What does it cost to align the spins of Bi³⁷⁺?

Bi³⁷⁺ (palladium-like bismuth) has 46 electrons and a fixed nucleus, with H = Σᵢ(−½∇ᵢ² − 83/rᵢ) + W (continuum, nonrelativistic, atomic units), where W sums 1/rᵢⱼ over 1035 pairs. Bound the lowest energy E(S) at total spin S = 0, 3, 7, 10, 14, 17, 18, 22 and 23, and compare it with the ground state's, E₀.

Bounds, including those on the percentage cost of full polarization, are rounded outwards (lower ones down, upper ones up). Gaps and percentages come from the printed numbers.

The Hartree–Fock determinant [Kr] 4d¹⁰ ¹S gives E₀ ≤ −19321. A multiplet of spin S or more has a component with 23 + S electrons up and 23 − S down, which fill levels separately. Without W, shell n holds n² of each at −3444.5/n²:

S | up, by shell | down, by shell | Σ 1/(2n²) | E(S) ≥
0 | 1 + 4 + 9 + 9 | 1 + 4 + 9 + 9 | 57/16 | −24543
3 | 1 + 4 + 9 + 12 | 1 + 4 + 9 + 6 | 57/16 | −24543
7 | 1 + 4 + 9 + 16 | 1 + 4 + 9 + 2 | 57/16 | −24543
10 | 1 + 4 + 9 + 16 + 3 | 1 + 4 + 8 | 1577/450 | −24143
14 | 1 + 4 + 9 + 16 + 7 | 1 + 4 + 4 | 1513/450 | −23163
17 | 1 + 4 + 9 + 16 + 10 | 1 + 4 + 1 | 293/90 | −22428
18 | 1 + 4 + 9 + 16 + 11 | 1 + 4 | 161/50 | −22183
22 | 1 + 4 + 9 + 16 + 15 | 1 | 14/5 | −19290
23 | 1 + 4 + 9 + 16 + 16 | 0 | 58/25 | −15983

This already excludes S ≥ 22 for the ground state. Smearing the 46 electrons to Gaussians of width s lowers their repulsion, and their difference from a screening charge (charges q shaped like exp(−r²/a²)) has a positive Coulomb energy. Dropping that square gives Onsager's inequality W ≥ Σᵢu(rᵢ) − D, with u(r) = maxₛ[Σq erf(r/√(a² + s²))/r − 1/(√(2π)s)] and D = ΣΣqq′/√(π(a² + a′²)). That leaves independent electrons, whose lowest levels we add up. In −½∇² − 83/r + u with no condition on the spin, (q, a) = (1.6, 0.017), (5.5, 0.048), (15.9, 0.12), (23, 0.32) gives D ≤ 4784.94 and, per electron, the lower bounds 1s² −3060.16, 2s² −569.58, 2p⁶ −552.39, 3s² −181.07, 3p⁶ −172.77, 3d¹⁰ −156.95, 4s² −78.54, 4p⁶ −74.76, 4d¹⁰ −67.80, so E₀ ≥ −14825.72 − 4784.94 ≥ −19611.

Refitting the screening for each S, and taking a determinant of that spin, brackets each excitation energy:

S | determinant | E(S) ≤ | E(S) ≥ | E(S) − E₀
0 | [Kr] 4d¹⁰ | −19321 | −19611 | 0 to 290
3 | [Kr] 4d⁷ 4f³ | −19295 | −19585 | 0 to 316
7 | [Ar] 3d¹⁰ 4s² 4p⁴ 4d⁵ 4f⁷ | −19249 | −19534 | 0 to 362
10 | [Ar] 3d⁹ 4s 4p³ 4d⁵ 4f⁷ 5s 5p² | −19074 | −19349 | 0 to 537
14 | [Ar] 3d⁵ 4s 4p³ 4d⁵ 4f⁷ 5s 5p³ 5d³ | −18593 | −18845 | 476 to 1018
17 | [Ne] 3s² 3p³ 3d⁵ 4s 4p³ 4d⁵ 4f⁷ 5s 5p³ 5d⁵ 5f | −18163 | −18394 | 927 to 1448
18 | [Ne] 3s 3p³ 3d⁵ 4s 4p³ 4d⁵ 4f⁷ 5s 5p³ 5d⁵ 5f² | −18007 | −18231 | 1090 to 1604
22 | 1s² 2s 2p³ 3s 3p³ 3d⁵ 4s 4p³ 4d⁵ 4f⁷ 5s 5p³ 5d⁵ 5f⁶ | −15772 | −15941 | 3380 to 3839
23 | 1s 2s 2p³ 3s 3p³ 3d⁵ 4s 4p³ 4d⁵ 4f⁷ 5s 5p³ 5d⁵ 5f⁷ | −12668 | −12805 | 6516 to 6943

Here are the certificates for four of these rows. For S = 10, (q, a) = (1.8, 0.018), (7, 0.055), (18.3, 0.15), (18.4, 0.36) and D ≤ 4566.52 (the unrounded sum of self-energies near 71.8, 355, 891, 375 and cross terms near 246, 246, 104, 905, 399, 974). For S = 14, (q, a) = (2.1, 0.019), (8.1, 0.059), (18.6, 0.18), (16.9, 0.44) and D ≤ 4197.57 (the unrounded sum of self-energies near 92.6, 444, 767, 259 and cross terms near 310, 244, 90.9, 897, 348, 746). For S = 18, (q, a) = (2.3, 0.02), (8.6, 0.064), (15.6, 0.19), (19.4, 0.48) and D ≤ 3845.26 (the unrounded sum of self-energies near 106, 461, 511, 313 and cross terms near 333, 212, 105, 755, 389, 662). For S = 23, (q, a) = (1.7, 0.028), (5.4, 0.078), (15.4, 0.19), (23.4, 0.48) and D ≤ 3053.29 (the unrounded sum of self-energies near 41.2, 149, 498, 455 and cross terms near 125, 154, 93.4, 457, 293, 788). Lower bounds on the filled levels:

subshell | S = 10 | S = 14 | S = 18 | S = 23
1s | 1↑ 1↓ −3072.11 | 1↑ 1↓ −3084.95 | 1↑ 1↓ −3102.46 | 1↑ −3194.37
2s | 1↑ 1↓ −577.79 | 1↑ 1↓ −591.79 | 1↑ 1↓ −605.59 | 1↑ −650.98
2p | 3↑ 3↓ −561.29 | 3↑ 3↓ −575.40 | 3↑ 3↓ −589.90 | 3↑ −642.39
3s | 1↑ 1↓ −185.15 | 1↑ 1↓ −194.24 | 1↑ −203.37 | 1↑ −221.24
3p | 3↑ 3↓ −177.11 | 3↑ 3↓ −186.65 | 3↑ −196.20 | 3↑ −216.06
3d | 5↑ 4↓ −161.90 | 5↑ −172.83 | 5↑ −183.26 | 5↑ −205.82
4s | 1↑ −80.91 | 1↑ −84.81 | 1↑ −88.99 | 1↑ −95.73
4p | 3↑ −77.19 | 3↑ −81.21 | 3↑ −85.53 | 3↑ −92.85
4d | 5↑ −70.32 | 5↑ −74.67 | 5↑ −79.34 | 5↑ −87.22
4f | 7↑ −61.37 | 7↑ −66.23 | 7↑ −71.60 | 7↑ −79.22
5s | 1↑ −44.74 | 1↑ −46.13 | 1↑ −47.65 | 1↑ −50.20
5p | 2↑ −42.95 | 3↑ −44.36 | 3↑ −45.92 | 3↑ −48.65
5d | empty | 3↑ −41.21 | 5↑ −42.84 | 5↑ −45.67
5f | empty | empty | 2↑ −39.05 | 7↑ −41.58

So E(10) ≥ −14781.91 − 4566.52 ≥ −19349, E(14) ≥ −14646.65 − 4197.57 ≥ −18845, E(18) ≥ −14384.96 − 3845.26 ≥ −18231 and E(23) ≥ −9751.52 − 3053.29 ≥ −12805. As −18845 > −19321, every ground state of Bi³⁷⁺ has S ≤ 13. S = 10 is not excluded: its determinant is 247 above the best one, but its gap is 275. Between neighbouring rows the bounds prove E(10) < E(14), E(14) < E(17), E(18) < E(22) and E(22) < E(23).

Each gap, split by evaluating the steps in the determinant, against its exchange energy X (uncertified):

S | gap | smearing loss | dropped square | the rest | X | gap/X
0 | 290 | 127 | 160 | 3 | 306 | 0.95
3 | 290 | 127 | 160 | 3 | 307 | 0.94
7 | 285 | 125 | 158 | 2 | 311 | 0.92
10 | 275 | 120 | 153 | 2 | 306 | 0.90
14 | 252 | 108 | 142 | 2 | 293 | 0.86
17 | 231 | 99 | 130 | 2 | 288 | 0.80
18 | 224 | 95 | 128 | 1 | 288 | 0.78
22 | 169 | 69 | 98 | 2 | 264 | 0.64
23 | 137 | 51 | 85 | 1 | 244 | 0.56

From S = 0 to 23 the antiparallel pairs, which no Fermi hole keeps apart, go from 529 to 0, and the smearing loss from 42% to 21% of X. Full polarization costs between 33.7% and 35.5% of the total binding energy.